Gap at charge neutrality of a Dirac cone in a centred rectangular superlattice with plane group c2mm

In the infinite plane, H = σ·p + U + mσz with p = −i∇ and

U = 0.6 C₂
m = 0.1 + 0.8 C₁
C₁ = cos x cos y
C₂ = cos 2x

The coordinates are the phases of the reciprocal basis vectors b₁ and b₂, the second anticlockwise of the first, and energies are in units of ħ|b₁| times the cone's velocity. Reciprocal vectors G = (h, j) have integer entries with h + j even, and |G|² = h² + 1.5j². Number the bands in order as …, −1, 1, …, continuing from the bare cones. Bound Δ = min E₁(k) − max E₋₁(k).

Bounds, including those on ‖W‖ and |k| below, are rounded outwards (lower ones down, upper ones up). Percentages and bounds on Δ come from the printed numbers.

Subdivision and term-by-term estimates bound the two entries of W = U + mσz: −0.64 ≤ 0.1 + 0.8 C₁ + 0.6 C₂ ≤ 1.5 and −0.84 ≤ −0.1 − 0.8 C₁ + 0.6 C₂ ≤ 1.3. So ‖W‖ ≤ 1.5.

H has no lowest level, so a truncated matrix A gives no bound by itself. In the window |E| < 1.1, and for |k| ≤ 1.021, an omitted wave keeps a margin d = |G| − 1.021 − 1.5 − 1.1. If every d is positive, the omitted block of H − E has an inverse between ±1/d, even while W is being switched on. So by the Schur complement, with N states kept, bands −1 and 1 lie between levels N/2 and N/2 + 1 of A − R and the same levels of A + R, where R = Σ W|p⟩⟨p|W/d over the omitted states. A bound counts only if it falls inside the window. Where a coarse search puts the edges:

states | least d | E₋₁ at Γ, in A | certified | E₁ at Γ, in A | certified
18 | (√10 − 1.021) − 2.6 ≈ −0.46 | −0.0959 | no bound | 0.0670 | no bound
46 | (√22 − 1.021) − 2.6 ≈ 1.07 | −0.09498 | [−0.09507, −0.09489] | 0.06760 | [0.06752, 0.06768]

In A, E₋₁ is too low with 18 states, and E₁ is too low with 18 states. The lattice's symmetries, with the spin turned to match and time reversed for each reflection, leave 1/4 of the zone, a quadrilateral with corners Γ = (0, 0), (1, 0), (1, 1/6) and (0, 5/6).

k | bare cones | E₋₁ | E₁
Γ | 0, 0 | [−0.096, −0.094] | [0.067, 0.068]
(1/2, 1/2) | −0.79, 0.79 | [−0.592, −0.589] | [0.573, 0.576]
(1, 0) | −1.00, 1.00 | [−0.903, −0.898] | [0.876, 0.879]
(1, 1/6) | −1.02, 1.02 | [−0.818, −0.812] | [0.801, 0.805]

A is affine in k. On a triangle, the top Ritz value of A + R in the centre's states up to band −1 is convex, and so greatest at a corner. Six triangles give E₋₁ ≤ −0.022:

corners | top Ritz value there
Γ, (1/2, 1/12), (1/2, 1/2) | −0.026, −0.461, −0.561
Γ, (1/2, 1/2), (0, 5/12) | −0.024, −0.568, −0.406
Γ, (1, 0), (1/2, 1/12) | −0.022, −0.868, −0.496
(0, 5/12), (1/2, 1/2), (0, 5/6) | −0.435, −0.518, −0.772
(1/2, 1/12), (1, 0), (1, 1/6) | −0.494, −0.892, −0.805
(1/2, 1/12), (1, 1/6), (1/2, 1/2) | −0.487, −0.772, −0.515

For E₁, add to A − R a large multiple of the projector on the centre's states up to band −1. By its rank, the least eigenvalue is still at most the level that bounds E₁. That is concave, and so least at a corner. Six triangles give E₁ ≥ −0.005:

corners | least eigenvalue there
Γ, (1/2, 1/12), (1/2, 1/2) | −0.001, 0.429, 0.547
Γ, (1/2, 1/2), (0, 5/12) | −0.004, 0.549, 0.383
Γ, (1, 0), (1/2, 1/12) | −0.005, 0.840, 0.465
(0, 5/12), (1/2, 1/2), (0, 5/6) | 0.413, 0.499, 0.768
(1/2, 1/12), (1, 0), (1, 1/6) | 0.462, 0.869, 0.793
(1/2, 1/12), (1, 1/6), (1/2, 1/2) | 0.456, 0.755, 0.499

Conversely, E₋₁ ≥ −0.09507 at Γ and E₁ ≤ 0.06768 there too, so Δ ≤ 0.16275. The slack is the distance to that, as a share of its size. Now bisect the worst cell repeatedly, each half keeping its parent's bound if that is better.

triangles | max E₋₁ ≤ | min E₁ ≥ | Δ ≥ | slack | time
6 + 6 | −0.022 | −0.005 | 0.017 | 90% | 93 ms
24 + 24 | −0.079 | 0.051 | 0.130 | 20% | 0.4 s
100 + 100 | −0.09489 | 0.06752 | 0.16241 | 0.21% | 1.7 s

So 0.16241 ≤ Δ ≤ 0.16275. Discarding the cells whose bounds rule them out puts the maximum within 0.013 of Γ and the minimum within 0.008 of Γ, up to symmetry.